Orientation of FZnBr in 4 kV/cm

Treat FZnBr as a rigid linear rotor with B = 1.561 GHz. A static field of 4 kV/cm acts on its dipole of 0.97 D (B3LYP/def2-TZVPPD). The coupling is 0.5034 GHz per D·kV/cm. In units of B, rounded, with constants dropped and nuclear spin ignored,

H = J² − 1.25 cos θ,

where θ is the angle between axis and field. The angular momentum J has projection M = 0 on the field. Bound the lowest energy E in this sector, and its ⟨cos θ⟩. All claims are about this model, not about experiment.

Bounds, including derived ones and the tabulated min U and max U, are rounded outwards (lower ones down, upper ones up). Slacks come from the printed numbers.

Put c = cos θ and write the state's θ dependence as f(c). Then H takes f to −(1 − c²)f″ + 2cf′ + (−1.25c)f. Dropping the derivatives gives E ≥ −1.25, from c = 1. The field-free state f = 1 has ⟨c⟩ = 0 and ⟨c²⟩ = 1/3, so E ≤ 0.0000.

For f = exp(∫W dc) the local energy is

U = −1.25c + 2cW − (1 − c²)(W′ + W²),

and Barta's inequalities put E between its least and greatest values on [−1, 1]. The least is concave in W, so finding a good polynomial W is a convex problem.

W = 0.5 gives U = −0.25 − 0.25c + 0.25c², with minimum −0.3125 at c = 0.5.

W = 0.576 − 0.078c gives U ≈ −0.25378 − 0.00814c + 0.09169c² − 0.08986c³ + 0.00608c⁴, with minima −0.2540 at c = 0.05 and −0.2540 at c = 1.

W = 0.58884 − 0.1062c + 0.0234c² gives U ≈ −0.240533 + 0.00595c − 0.010704c² − 0.026499c³ + 0.038289c⁴ − 0.00497c⁵ + 0.000548c⁶, with minima −0.24225 at c = −0.31 and −0.24229 at c = 0.71.

In the table, Ritz's upper bound uses a polynomial f of one degree more than W. Degree 25 gives E ≤ −0.23972832, which is 0.240 below the field-free state's energy. Slack is the distance from min U up to that bound, relative to 0.240. The moments are those of the dual optimum, an uncertified distribution on the lowest points of U.

degree of W | min U | slack | max U | Ritz | ⟨c⟩ | ⟨c²⟩ | time
0 | −0.313 | 31% | 0.25 | −0.2332 | 0.422 | 0.178 | 30 ms
1 | −0.254 | 5.9% | −0.05 | −0.239693 | 0.375 | 0.345 | 50 ms
2 | −0.2423 | 1.1% | −0.186 | −0.23972827 | 0.361 | 0.372 | 70 ms
3 | −0.24029 | 0.23% | −0.224 | −0.23972832 | 0.357 | 0.377 | 90 ms
5 | −0.239748 | 0.0082% | −0.23893 | −0.23972832 | 0.356 | 0.379 | 200 ms
7 | −0.23972896 | 0.00027% | −0.239695 | −0.23972832 | 0.356 | 0.379 | 200 ms

The state of degree 25 has ⟨c⟩ = 0.356 and ⟨c²⟩ = 0.379. Altogether −0.23972896 ≤ E ≤ −0.23972832, or about −0.3742 GHz for FZnBr. Ritz's bound is at least as close as Barta's in every row. The constant W = 1.25/2 would make U flat, and the bound exact, if the cos²θ coupling were W² ≈ 0.391 in place of 0.

E is concave in the coupling x = 1.25 of cos θ, with slope −⟨cos θ⟩. Lower bounds on either side (each from its own W), with the Ritz bound at x (rounded up), therefore enclose the slope. W of degree 0 gives E ≥ −0.02 at x = 0.25 and E ≥ −0.81 at 2.25, so (−0.02 + 0.23)/1 ≤ ⟨cos θ⟩ ≤ (−0.23 + 0.81)/1, or 0.21 ≤ ⟨cos θ⟩ ≤ 0.58. W of degree 1 gives E ≥ −0.152 at x = 0.95 and E ≥ −0.376 at 1.55, so (−0.152 + 0.239)/0.3 ≤ ⟨cos θ⟩ ≤ (−0.239 + 0.376)/0.3, or 0.29 ≤ ⟨cos θ⟩ ≤ 0.46. W of degree 7 gives E ≥ −0.236182 at x = 1.24 and E ≥ −0.243298 at 1.26, so (−0.236182 + 0.239728)/0.01 ≤ ⟨cos θ⟩ ≤ (−0.239728 + 0.243298)/0.01, or 0.3546 ≤ ⟨cos θ⟩ ≤ 0.3570. The mean dipole of FZnBr along the field is between 0.3439 and 0.3463 D.

Gaps and ratios use the printed bounds unless stated. Intermediate decimals and uncertified values are each rounded from full precision. The final lower bound is the table's at degree 7.